Is there a gap in a qutrit chain with the moves 01 ↔ 22 and 02 ↔ 11?

Each site of an infinite chain has the states |0⟩, |1⟩, |2⟩, and H = Σhᵢ, where hᵢ acts on 2 consecutive sites as P₁ + P₂ + P₃, with orthogonal projectors on
P₁: |01⟩ + |22⟩
P₂: 3|02⟩ − |11⟩
P₃: |12⟩
Bound Δ, the infimum of the positive spectrum over all finite defects and domain walls between zero-energy states.

All bounds are rounded outwards (lower ones down, upper ones up). The percentage width comes from the printed bounds, as does the percentage after “at least”, which is rounded down.

Up to period 3, the repeating pattern on which no term acts is 0.

Upper bounds. H maps a finite defect in such patterns only to other shapes and positions of it, and any positive level among these is at least Δ. A search of hundreds of defects for low levels gave this example:
- …000 2 000… reaches more than 1000 shapes. Keeping 3, 10, 40, 200, 1000 of them, always adding the narrowest neighbour (widths up to 3, 10, 40, 200, 1000), and minimizing ⟨H²⟩/⟨H⟩, which ignores zero modes, gives Δ ≤ 0.293, 0.2357, 0.2357, 0.2357, 0.2357.

On 3 sites, h₁+h₂ splits the strings on which it acts into connected classes:
001 022 112: [[5,5,0], [5,14,−3], [0,−3,11]]/10, characteristic polynomial (x − 1)(20x² − 40x + 9), eigenvalues (10 − √55)/10, 1, (10 + √55)/10
002 011 221: [[9,−3,0], [−3,6,5], [0,5,5]]/10, characteristic polynomial x(20x² − 40x + 19), eigenvalues 0, (10 − √5)/10, (10 + √5)/10
010 220 (and 2 more with this spectrum): [[1,1], [1,1]]/2, eigenvalues 0, 1
012 201 222: [[3,0,1], [0,1,1], [1,1,2]]/2, characteristic polynomial (x − 1)(4x² − 8x + 1), eigenvalues (2 − √3)/2, 1, (2 + √3)/2
021 102 111: [[9,0,−3], [0,9,−3], [−3,−3,2]]/10, eigenvalues 0, 9/10, 11/10
101 122: [[1,1], [1,3]]/2, characteristic polynomial 2x² − 4x + 1, eigenvalues (2 − √2)/2, (2 + √2)/2
120 (and 2 more with this spectrum): 1

Lower bounds. Let εₘ be the least nonzero level of m consecutive terms with open ends. Terms more than 1 apart commute, so their products are ≥ 0, and ‖h‖ ≤ 1. Squaring the block and adding its translates, as Knabe did, then gives Δ ≥ (mεₘ − 1)/(m − 1), which no length below makes positive. Gosset and Mozgunov's weights j(m + 1 − j) on the terms give (75/77)(ε₈ − 1/15) at m = 8. More flexibly, a semidefinite program makes Σᵢⱼhᵢhⱼ/(m − |i − j|) − γΣhᵢ/m + Y⊗1 − 1⊗Y ≥ 0 on the block, where Y acts on the excited states of m − 1 terms, within each class of strings that they connect. Over all translates Y cancels and only distant products are missing, so H² ≥ γH and Δ ≥ γ.
m | largest matrix | εₘ ≥ | in the class of | Gosset–Mozgunov | unknowns in Y | γ | seconds
2 | 3 | 0.1339 | 012 | none | 3 | fails (≈ −0.61) | 0.02
3 | 5 | 0.1239 | 0121 | none | 27 | 0.221 | 0.1
4 | 8 | 0.1239 | 01210 | none | 146 | 0.2315 | 0.3
5 | 13 | 0.1239 | 012100 | none | 685 | 0.2315 | 0.8
6 | 21 | 0.1239 | 0121000 | 0.0173 | 3079 | 0.2315 | 9
7 | 34 | 0.1239 | 01210000 | 0.0405 | – | not run | 0.8
8 | 55 | 0.1239 | 012100000 | 0.0557 | – | not run | 1

What mattered at m = 5. Each version of that inequality is limited by a worst block state (uncertified), whose products at distance 0, 1, … add up to about the best γ, in units of its energy. With Y = 0 it has 49, 50, 1, ≈0, ≈0% of its energy on successive terms, whereas Y forces equal shares.
version | % of its energy in the leading parts of h | products by distance | γ
Y = 0 | P₁: 67, P₃: 32, P₂: 1 | 1.000, −1.095, ≈0, ≈0, ≈0 | none
no products beyond distance 1 | P₂: 49, P₁: 41, P₃: 10 | 1.000, −0.806 | 0.193
full | P₂: 50, P₁: 43, P₃: 7 | 1.000, −0.771, 0.003, ≈0, ≈0 | 0.2315

So 0.2315 ≤ Δ ≤ 0.2357, a width of 1.8% of the upper bound. The level ε₈ ≤ 0.1240, with 49, 50, 1, ≈0, ≈0, ≈0, ≈0, ≈0% of its energy on successive terms, lies at least 46% below Δ: the ends put it inside the bulk gap.